Three to six bosons of nucleon mass with an exponential force: energy bounds

N bosons of nucleon mass move in the three-dimensional continuum at zero total momentum, with H = Σpᵢ²/2m + Σv(rᵢⱼ) and
v(r) = −288 exp(−2r).
Energies are in MeV and lengths in fm, with ħ²/m = 41.47. N = 3 and 4 model the triton and ⁴He, whose spin and isospin allow a symmetric function of space; N = 5 and 6 are not nuclei. Bound the ground-state energy E for N = 3 to 6, and decide which clusters are stable.

Bounds and ranges are rounded outwards (lower ends down, upper ends up), with pair levels rounded down, and ⟨h⟩ and its terms up. Percentages come from the printed numbers, and those after ≤ are rounded up.

Pair bounds. E is at least the number of pairs times the lowest level of h = −a∇² + v. Dropping each pair's overall motion gives a = 41.47/(N − 1); the Hall–Post identity Σ(pᵢ − pⱼ)² = NΣpᵢ² − (Σpᵢ)² drops nothing and gives a = 82.94/N. From above, exp(−Σrᵢⱼ²/2Ns) gives each pair ⟨h⟩ = 3a/4s + ⟨v⟩. Percentages are gaps to the best upper bound, relative to its size.

N = 3. With a = 20.735, E ≥ 3 × (−17.65) = −52.95 (138%); with a ≈ 27.65, E ≥ 3 × (−8.70) = −26.10 (18%, 0.02 s). At s = 0.742, E ≤ 3 × (27.95 − 32.17) = −12.66; a function of Σrᵢⱼ² reaches −20.10.

N = 4. With a ≈ 13.82, E ≥ 6 × (−33.5) = −201.0 (111%); with a = 20.735, E ≥ 6 × (−17.7) = −106.2 (11%, 0.01 s). At s = 0.424, E ≤ 6 × (36.68 − 50.30) = −81.72; a function of Σrᵢⱼ² reaches −91.03.

N = 5. With a ≈ 10.37, E ≥ 10 × (−46.1) = −461.0 (91%); with a = 16.588, E ≥ 10 × (−26.0) = −260.0 (7.8%, 0.02 s). At s = 0.302, E ≤ 10 × (41.20 − 63.55) = −223.50; a function of Σrᵢⱼ² reaches −234.22.

N = 6. With a = 8.294, E ≥ 15 × (−56.3) = −844.5 (78%); with a ≈ 13.82, E ≥ 15 × (−33.5) = −502.5 (6.1%, 0.02 s). At s = 0.236, E ≤ 15 × (43.94 − 74.06) = −451.80; a function of Σrᵢⱼ² reaches −463.84.

Upper bounds from sums of K Gaussians exp(−Σcᵢⱼrᵢⱼ²), symmetrized as needed:
system | K | E ≤ | gap to the best lower bound | time
N = 3 | 1 | −12.69 | 60% | 0.01 s
N = 3 | 4 | −22.14 | 18% | 0.2 s
N = 3 | 12 | −22.21 | 18% | 0.6 s
N = 3 | 32 | −22.21 | 18% | 3.7 s
N = 4 | 1 | −81.77 | 26% | 0.02 s
N = 4 | 4 | −95.43 | 11% | 0.4 s
N = 4 | 10 | −95.47 | 11% | 2.1 s
N = 4 | 24 | −95.48 | 11% | 15 s
N = 5 | 1 | −223.5 | 15% | 0.05 s
N = 5 | 2 | −240.8 | 8.0% | 1.1 s
N = 5 | 6 | −241.1 | 7.8% | 8.0 s
N = 5 | 14 | −241.1 | 7.8% | 38 s
N = 6 | 1 | −451.9 | 11% | 0.4 s
N = 6 | 2 | −473.1 | 6.2% | 8.1 s
N = 6 | 4 | −473.4 | 6.1% | 35 s
N = 6 | 7 | −473.4 | 6.1% | 112 s
Temple's inequality is not used, as it needs ⟨H²⟩, which for this potential and these states was not available in closed form.

Uncertified moments, in h's lowest level / in the last trial state:
N | ⟨T⟩ | rms r | R: probability of r < R
3 | 80.57 / 81.38 | 1.841 / 1.713 | 0.56: 0.100 / 0.090; 1.3: 0.485 / 0.484; 3.4: 0.947 / 0.968
4 | 209.4 / 214.2 | 1.299 / 1.210 | 0.44: 0.101 / 0.089; 0.99: 0.496 / 0.494; 2.4: 0.953 / 0.977
5 | 394.2 / 403.9 | 1.060 / 0.9957 | 0.37: 0.097 / 0.084; 0.83: 0.496 / 0.491; 1.9: 0.951 / 0.976
6 | 632.7 / 648.1 | 0.9204 / 0.8702 | 0.33: 0.097 / 0.083; 0.73: 0.494 / 0.487; 1.6: 0.946 / 0.972
Dividing ⟨h⟩'s excess by h's even-parity gap bounds the chance that a pair is outside that level: (−7.403 + 8.70)/8.70 ≤ 15% for N = 3, (−15.91 + 17.7)/17.7 ≤ 11% for N = 4, (−24.11 + 26.0)/26.0 ≤ 7.3% for N = 5 and (−31.56 + 33.5)/33.5 ≤ 5.8% for N = 6.

Results. Two particles have energy in [−0.95555, −0.95554] MeV. For N = 3, −26.10 ≤ E ≤ −22.21: it is 21.2 to 25.2 MeV below its lowest break-up threshold. For N = 4, −106.2 ≤ E ≤ −95.48: it is 69 to 84 MeV below its lowest break-up threshold. For N = 5, −260.0 ≤ E ≤ −241.1: it is 134 to 165 MeV below its lowest break-up threshold. For N = 6, −502.5 ≤ E ≤ −473.4: it is 213 to 262 MeV below its lowest break-up threshold.